Three charges in a plane, odd under reflection: bounding the mean inverse distance between particles 1 and 2 from both sides by a moment bootstrap

Particles 1, 2 and 3 move in the xy plane with masses 1, 10 and 0.5 and charges −1, −1 and 1.5, and their centre of mass is at rest. The distances of 1 and 2 from 3 are a and b, and from each other u. Throughout, ∇² stands for Σ∇ᵢ²/mᵢ and ∇f·∇g for Σ∇ᵢf·∇ᵢg/mᵢ, summed over the moving particles. E is the lowest level with orbital angular momentum 0 whose spatial wave function is odd under y → −y. In units with ħ = 1, in which the Coulomb energy of unit charges at unit distance is 1,
  H = −∇²/2 + V, with V = −3/(2a) − 3/(2b) + 1/u.
Take it as known from a trial state that E ≤ −0.28113. The trial state's other means are not bounds, however. The task is to bound the mean inverse distance between particles 1 and 2 in the exact state, without a basis set.

The configurations are |a − b| ≤ u ≤ a + b. The cosines of the triangle's angles at 1, 2 and 3 are c₁ = (a² + u² − b²)/(2au), c₂ = (b² + u² − a²)/(2bu) and c = (a² + b² − u²)/(2ab). The Cartesian coordinates x₁, y₁, x₂, y₂ are measured from 3. The lowest state is unique and has no nodes beyond those that its symmetry forces, so it is χ times a function of a, b and u, where χ = x₁y₂ − y₁x₂. As ∇²χ = 0, ∇²(χf) = χΔf, where Δf = ∇²f + 2∇χ·∇f/χ. Then
  |∇a|² = 3, |∇b|² = 21/10, |∇u|² = 11/10, ∇a·∇b = 2c, ∇a·∇u = c₁, ∇b·∇u = c₂/10, Δa = 9/a, Δb = 63/(10b), Δu = 33/(10u).
The quantity to bound is the mean of O = 1/u. In the trial state, which comes from a large variational calculation, this mean is about 0.14 (computed).

Let ψ be the lowest state, ⟨X⟩ the mean of X with weight |ψ|², and g = ∇ ln(ψ/χ). For any function f, ⟨f(H − E)⟩ = 0, which after integrating by parts reads
  ⟨f|g|²/2 + f(V − E) − Δf/4⟩ = 0.
For any vector field Y, integrating by parts gives
  ⟨Y·g + div Y/2⟩ = 0,
where div includes the weight |χ|², so that div(h∇v) = ∇h·∇v + hΔv. Here Y and ∇f must stay bounded near the charges, have no jumps, and grow at most like a power, so that no boundary term is left. The bootstrap keeps a few of these identities, forgets that they come from a wave function, and allows any probability distribution of the configuration and of g that satisfies them. The bound is the most extreme mean of any allowed distribution. An identity that this distribution already satisfies can't improve it alone. One that it violates may not either, if other distributions tie with it. To prove a bound, add the identities with multipliers, so that f and Y become sums, and κ multiplies the virial theorem, ⟨|g|²/2 − V′/2⟩ = 0, where V′ is the derivative of V with respect to a dilation, which multiplies each term by its degree in length. Completing the square in g gives
  ⟨f(V − E) − κV′/2 − Δf/4 + div Y/2 − |Y|²/(2(f + κ))⟩ ≤ 0, provided that f ≥ 0 and f + κ ≥ 0.
As f ≥ 0, this stays true with E raised to −0.28113. Call the function in these brackets U. Then if O + U ≥ C everywhere, ⟨O⟩ ≥ C, and if O − U ≤ C everywhere, ⟨O⟩ ≤ C. “Proved” means that this was verified rigorously for all configurations by Bernstein subdivision. Proved bounds are rounded outwards. Limits are for ε → 0⁺, and a vanishing probability can still add to a mean that is large there. The distributions are rounded, so they meet even the kept identities only to within about 3% of their terms.

Each round scans a list of 26 simple identities for single additions, taking each f with its matching Y. It also looks for groups, by adding all the identities up to some degree and, if they gain, dropping the least useful in turn. It sets aside additions that gain too little, are numerically doubtful, or would bring more than 8 new identities or 18 in all. Of the rest it keeps the one with the largest estimate of ln(old gap/new gap)/(n + 1), even if another has a better bound. Here n is the number of identities added, and the gap is to the trial state's mean of O. Any other additions shown are picked afterwards, and only if their bounds are worse and don't nearly tie. The tests on the distributions also come afterwards, and play no part in the choice.

First the lower bound. Start with (1), (2) and (3):
  (1) f = 1: ⟨|g|²⟩/2 − 3⟨1/a⟩/2 − 3⟨1/b⟩/2 + ⟨1/u⟩ − E = 0.
  (2) Y = ∇a: ⟨∇a·g⟩ + 9⟨1/a⟩/2 = 0.
  (3) Y = ∇b: ⟨∇b·g⟩ + 63⟨1/b⟩/20 = 0.
These alone give nothing beyond the range of O itself (computed).

Round 1. Some of the candidate identities:
  (4) The virial theorem, from ⟨[H, G]⟩ = 0 for the generator G of dilations: ⟨|g|²⟩/2 − 3⟨1/a⟩/4 − 3⟨1/b⟩/4 + ⟨1/u⟩/2 = 0.
  (5) Y = ∇u: ⟨∇u·g⟩ + 33⟨1/u⟩/20 = 0.
  (6) f = b: ⟨b|g|²⟩/2 − 63⟨1/b⟩/40 − 3/2 − 3⟨b/a⟩/2 + ⟨b/u⟩ − E⟨b⟩ = 0.
  (7) Y = b∇a: ⟨b∇a·g⟩ + 9⟨b/a⟩/2 + ⟨c⟩ = 0.
  (8) f = a: ⟨a|g|²⟩/2 − 9⟨1/a⟩/4 − 3/2 − 3⟨a/b⟩/2 + ⟨a/u⟩ − E⟨a⟩ = 0.
  (9) Y = a∇b: ⟨a∇b·g⟩ + 63⟨a/b⟩/20 + ⟨c⟩ = 0.
Adding identities to those kept so far would give (computed):
  (4): no gain (meaning under about 1% of what is left to gain)
  (5): no gain
  (6), (7), (8) and (9): ⟨O⟩ ≥ 0.058
Keep (6), (7), (8) and (9). With f = 0.08a + 0.038b and Y = (0.045 + 0.015b)∇a + (0.02 + 0.04a)∇b, ⟨O⟩ ≥ 0.056 is proved.

Round 2. Some of the candidate identities:
  (10) Y = b∇b: ⟨b∇b·g⟩ + 21/5 = 0.
  (11) f = u: ⟨u|g|²⟩/2 − 33⟨1/u⟩/40 + 1 − 3⟨u/a⟩/2 − 3⟨u/b⟩/2 − E⟨u⟩ = 0.
  (12) Y = u∇a: ⟨u∇a·g⟩ + 9⟨u/a⟩/2 + ⟨c₁⟩/2 = 0.
  (13) Y = u∇b: ⟨u∇b·g⟩ + 63⟨u/b⟩/20 + ⟨c₂⟩/20 = 0.
  (14) Y = u∇u: ⟨u∇u·g⟩ + 11/5 = 0.
  (15) Y = a∇a: ⟨a∇a·g⟩ + 6 = 0.
Adding identities to those kept so far would give (computed):
  (10): ⟨O⟩ ≥ 0.059
  (5): ⟨O⟩ ≥ 0.061
  (5), (10), (11), (12), (13), (14) and (15): ⟨O⟩ ≥ 0.087
  (4): no gain
Keep (5), (10), (11), (12), (13), (14) and (15). Leaving one of them out would give, for example (computed):
  (5), (10), (11), (12), (13) and (14) alone: ⟨O⟩ ≥ 0.079
  (5), (11), (12), (13), (14) and (15) alone: ⟨O⟩ ≥ 0.075
With f = 0.01 + 0.077a − 0.028b + 0.172u and Y = (0.1 − 0.02a + 0.025b + 0.023u)∇a + (0.01 + 0.06a − 0.04b + 0.061u)∇b + (0.05u − 0.35)∇u, ⟨O⟩ ≥ 0.084 is proved.
One more round was tried, but did not end in a better proved bound.

Now the upper bound. Start with (1), (2) and (3).
With f = 1 and Y = 0.336∇a + 0.48∇b, ⟨O⟩ ≤ 0.46 is proved.
The allowed distribution with the largest ⟨O⟩ is about this one (computed), which no wave function has:
  probability 1 at a = 10, b = 5, u = 5 (in line on the same side of 3), with g = −0.336∇a − 0.48∇b
  probability 0.33ε at a = ε, b = 5 + ε, u = 5 (particle 1 at 3, in line on the same side of 3), with g = −0.336∇a − 0.48∇b
  probability 0.33ε at a = 5 + ε, b = ε, u = 5 (particle 2 at 3, in line on the same side of 3), with g = −0.336∇a − 0.48∇b
  probability 0.24ε at a = 5 + ε, b = 5, u = ε (particles 1 and 2 together), with g = −0.336∇a − 0.48∇b

Round 1. Some of the candidate identities, tested on this distribution with E = −0.28113:
  (4) as above.
    Here the left side is 0.734 − 0.323 − 0.398 + 0.220 ≈ 0.233.
  (5) as above.
    Here the left side is −0.288 + 0.726 ≈ 0.438.
Adding identities to those kept so far would give (computed):
  (4): ⟨O⟩ ≤ 0.34
  (4) and (5): ⟨O⟩ ≤ 0.27
  (5): ⟨O⟩ ≤ 0.39
Keep (4) and (5). With f = 0.006, Y = 0.17∇a + 0.241∇b + 0.3∇u and κ = 1, ⟨O⟩ ≤ 0.277 is proved.
The allowed distribution with the largest ⟨O⟩ is about this one (computed), which no wave function has:
  probability 1 at a = 10, b = 5, u = 5 (in line on the same side of 3), with g = −0.169∇a − 0.24∇b − 0.298∇u
  probability 0.19ε at a = ε, b = 5 + ε, u = 5 (particle 1 at 3, in line on the same side of 3), with g = −0.169∇a − 0.24∇b − 0.298∇u
  probability 0.074ε at a = 5 + ε, b = 5, u = ε (particles 1 and 2 together), with g = −0.169∇a − 0.24∇b − 0.298∇u
  probability 0.069ε at a = 5 + ε, b = ε, u = 5 (particle 2 at 3, in line on the same side of 3), with g = −0.169∇a − 0.24∇b − 0.298∇u

Round 2. Some of the candidate identities, tested on this distribution with E = −0.28113:
  (11) as above.
    Here the left side is 1.38 − 0.23 + 1.00 − 2.18 − 2.02 + 1.41 ≈ −0.64.
  (12) as above.
    Here the left side is −6.43 + 6.53 + 0.50 ≈ 0.60.
  (13) as above.
    Here the left side is −4.06 + 4.24 − 0.05 ≈ 0.13.
  (6) as above.
    Here the left side is 1.38 − 0.42 − 1.50 − 2.18 + 1.37 + 1.41 ≈ 0.06.
  (7) as above.
    Here the left side is −6.43 + 6.53 + 1.00 ≈ 1.10.
  (10) as above.
    Here the left side is −4.06 + 4.20 ≈ 0.14.
  (8) as above.
    Here the left side is 2.76 − 0.65 − 1.50 − 3.52 + 2.37 + 2.81 ≈ 2.27.
  (9) as above.
    Here the left side is −8.12 + 7.39 + 1.00 ≈ 0.27.
  (16) f = a²: ⟨a²|g|²⟩/2 − 6 − 3⟨a²/b⟩/2 + ⟨a²/u⟩ − 3⟨a⟩/2 − E⟨a²⟩ = 0.
    Here the left side is 27.6 − 6.0 − 32.6 + 21.9 − 15.0 + 28.1 ≈ 24.0.
  (17) Y = a²∇a: ⟨a²∇a·g⟩ + 15⟨a⟩/2 = 0.
    Here the left side is −129 + 75 ≈ −54.
  (18) Y = a²∇b: ⟨a²∇b·g⟩ + 63⟨a²/b⟩/20 + 2⟨ac⟩ = 0.
    Here the left side is −81.2 + 68.4 + 20.0 ≈ 7.2.
Adding identities to those kept so far would give (computed):
  (11), (12) and (13): no gain
  (6), (7) and (10): no gain
  (8) and (9): ⟨O⟩ ≤ 0.234
  (16), (17) and (18): ⟨O⟩ ≤ 0.239
Keep (8) and (9). With f = 0.008 + 0.033a, Y = 0.17∇a + (0.23 + 0.017a)∇b + 0.33∇u and κ = 0.9, ⟨O⟩ ≤ 0.235 is proved.

Round 3. Some of the candidate identities:
  (19) f = b²: ⟨b²|g|²⟩/2 − 21/5 − 3⟨b²/a⟩/2 + ⟨b²/u⟩ − 3⟨b⟩/2 − E⟨b²⟩ = 0.
  (20) Y = b²∇a: ⟨b²∇a·g⟩ + 9⟨b²/a⟩/2 + 2⟨bc⟩ = 0.
  (21) Y = au∇b: ⟨au∇b·g⟩ + 63⟨au/b⟩/20 + ⟨ac₂⟩/20 + ⟨uc⟩ = 0.
Adding identities to those kept so far would give (computed):
  (15): no gain
  (6), (7) and (10): ⟨O⟩ ≤ 0.221
  (6), (10), (11), (13), (16), (19), (20) and (21): ⟨O⟩ ≤ 0.198
Keep (6), (10), (11), (13), (16), (19), (20) and (21). Leaving one of them out would give, for example (computed):
  (10), (11), (13), (16), (19), (20) and (21) alone: ⟨O⟩ ≤ 0.207
  (6), (11), (13), (16), (19), (20) and (21) alone: ⟨O⟩ ≤ 0.210
With f = 0.025 + 0.062a + 0.06b − 0.07u + 0.002a² + 0.005b², Y = (0.196 + 0.002b²)∇a + (0.258 + 0.051a + 0.046b − 0.055u + 0.00096au)∇b + 0.3∇u and κ = 0.9, ⟨O⟩ ≤ 0.201 is proved.
One more round was tried, but did not end in a better proved bound.

Together, 0.084 ≤ ⟨O⟩ ≤ 0.201.